Glauber dynamics of the Ising antiferromagnet in a field on the stack of honeycomb layers

Every site of the stack of honeycomb layers (each site has 3 in-plane bonds and 2 interlayer bonds) has a spin + or −. A configuration's weight has a factor 3/4 per in-plane bond with equal spins, 3/5 per interlayer bond with equal spins and 2 per +. At rate 1 each site is redrawn given the rest. Bound the generator's least nonzero decay rate Δ, for all large periodic systems whose sides are multiples of 6 cells.

All bounds and ranges are rounded outwards (lower limits down, upper ones up). The percentage width comes from the printed bounds.

Dobrushin's bound. A one-site difference between two coupled copies heals at rate 1. It spreads to a neighbour no faster than its influence, the total variation by which it changes that neighbour's law. So Δ ≥ 1 − Σ influence. Throughout, outside neighbours are treated as independent, even if shared or adjacent, which only adds cases. A site's law, as one neighbour (the partner) changes, with one row for each value of its odds:
other neighbours | odds +:− without the partner | P(+) if the partner is +, − | influence (decimals rounded up)
in-plane bond (largest only):
in-plane ++, interlayer ++ | 81:200 | 243/1043, 27/77 | 0.1177
in-plane ++, interlayer +− | 9:8 | 27/59, 3/5 | 42/295
in-plane ++, interlayer −− | 25:8 | 75/107, 25/31 | 350/3317
in-plane +−, interlayer ++ | 18:25 | 27/77, 24/49 | 75/539
in-plane +−, interlayer +− | 2:1 | 3/5, 8/11 | 7/55
in-plane +−, interlayer −− | 50:9 | 25/31, 200/227 | 525/7037
in-plane −−, interlayer ++ | 32:25 | 24/49, 128/203 | 200/1421
in-plane −−, interlayer +− | 32:9 | 8/11, 128/155 | 168/1705
interlayer bond:
in-plane +++, interlayer + | 81:160 | 243/1043, 27/59 | 0.2247
in-plane +++, interlayer − | 45:32 | 27/59, 75/107 | 1536/6313
in-plane ++−, interlayer + | 9:10 | 27/77, 3/5 | 96/385
in-plane ++−, interlayer − | 5:2 | 3/5, 25/31 | 32/155
in-plane +−−, interlayer + | 8:5 | 24/49, 8/11 | 128/539
in-plane +−−, interlayer − | 40:9 | 8/11, 200/227 | 384/2497
in-plane −−−, interlayer + | 128:45 | 128/203, 128/155 | 0.1953
in-plane −−−, interlayer − | 640:81 | 128/155, 3200/3443 | 0.1037
Here 1 − (3·42/295 + 2·96/385) gives Δ ≥ 0.0741.

Pairs. Minus the generator is a sum H of projectors hₓ = 1 − (conditional average over site x), which commute unless adjacent, so H² ≥ H + Σ{h,h′} over bonds. Also {h,h′} ≥ −c(h + h′), with c the two sites' maximal correlation given the rest. The largest distinct values:
bond | their odds without each other | joint weights | c²
in-plane | 9:8, 9:8 | [[81,96], [96,64]] | 4032²/(177·160·177·160) = 1764/87025
interlayer | 9:10, 9:10 | [[81,150], [150,100]] | 14400²/(231·250·231·250) = 9216/148225
So the largest c on each bond equals the largest influence, and this gains nothing on Dobrushin.

The coefficient of h may depend on the other sites, which h leaves alone. An exact check shows {h,h′} + ah + a′h′ ≥ 0 with these a, listed by the site's odds without its partner, for partner +, −:
interlayer bond: 81:160 → 0.26, 0.21; 128:45 → 0.161, 0.321; 640:81 → 0.087, 0.303; 45:32 → 0.226, 0.272; 9:10 → 0.228, 0.269; 40:9 → 0.132, 0.292; 5:2 → 0.185, 0.275; 8:5 → 0.209, 0.29
in-plane bond: 81:200 → 0.105, 0.123; 800:81 → 0.047, 0.076; 9:8 → 0.133, 0.155; 25:8 → 0.097, 0.14; 18:25 → 0.127, 0.148; 50:9 → 0.072, 0.102; 32:25 → 0.119, 0.17; 32:9 → 0.089, 0.142; 2:1 → 0.113, 0.161
Over its bonds, a site's a add up, for example, to 0.21 + 0.226 + 3·0.133 = 0.835 amid in-plane +++, interlayer +−; 2·0.272 + 3·0.097 = 0.835 amid in-plane +++, interlayer −−; 2·0.228 + 0.123 + 2·0.127 = 0.833 amid in-plane ++−, interlayer ++; 0.269 + 0.185 + 0.155 + 2·0.113 = 0.835 amid in-plane ++−, interlayer +−; 2·0.275 + 0.14 + 2·0.072 = 0.834 amid in-plane ++−, interlayer −−; 2·0.209 + 2·0.148 + 0.119 = 0.833 amid in-plane +−−, interlayer ++; 0.132 + 0.29 + 0.089 + 2·0.161 = 0.833 amid in-plane +−−, interlayer +−. The largest possible sum is 0.835, so Δ ≥ 0.165.

Clusters. A semidefinite program shares the products in H² among the bonds and the connected sets of k sites, so that each set's Σb{h,h′} + Σah is ≥ 0 for every boundary. Then Δ ≥ 1 − Σa, summed over the sets that contain a site.
k | shapes | boundary cases | Δ ≥ (each a constant) | Δ ≥ (each a depends on the neighbours) | unknowns in the latter | seconds
2 | 2 | 81 | 0.0741 | 0.168 | 34 | 0.03
3 | 3 | 927 | 0.101 | 0.183 | 163 | 1
Without the positive products of non-neighbours, k = 3 gives 0.178.

Upper bound. Δ ≤ ⟨H²⟩/⟨H⟩ for any test function. Take Σεₓuₓ, with u = 1, −1 on +, − and ε alternating in sign. With dₓ = hₓuₓ, the ratio is 1 + 2Σ_bonds Re(ε*ε′)⟨dd′⟩/Σ_sites |ε|²⟨d²⟩. Each average lies between its extremes over all boundary conditions of a surrounding patch:
patch | ⟨d²⟩ | ⟨dd′⟩ in-plane | ⟨dd′⟩ interlayer | Δ ≤
10 sites (0.01 s) | 0.608 to 0.886 | 0.065 to 0.116 | 0.135 to 0.207 | 0.476
14 sites (0.02 s) | 0.632 to 0.868 | 0.068 to 0.113 | 0.14 to 0.201 | 0.443
20 sites (0.4 s) | 0.657 to 0.856 | 0.072 to 0.109 | 0.145 to 0.197 | 0.409
Per cell, the last is 1 + (−6·0.072 − 4·0.145)/(2·0.856). So 0.183 ≤ Δ ≤ 0.409, a width of 55% of the upper bound.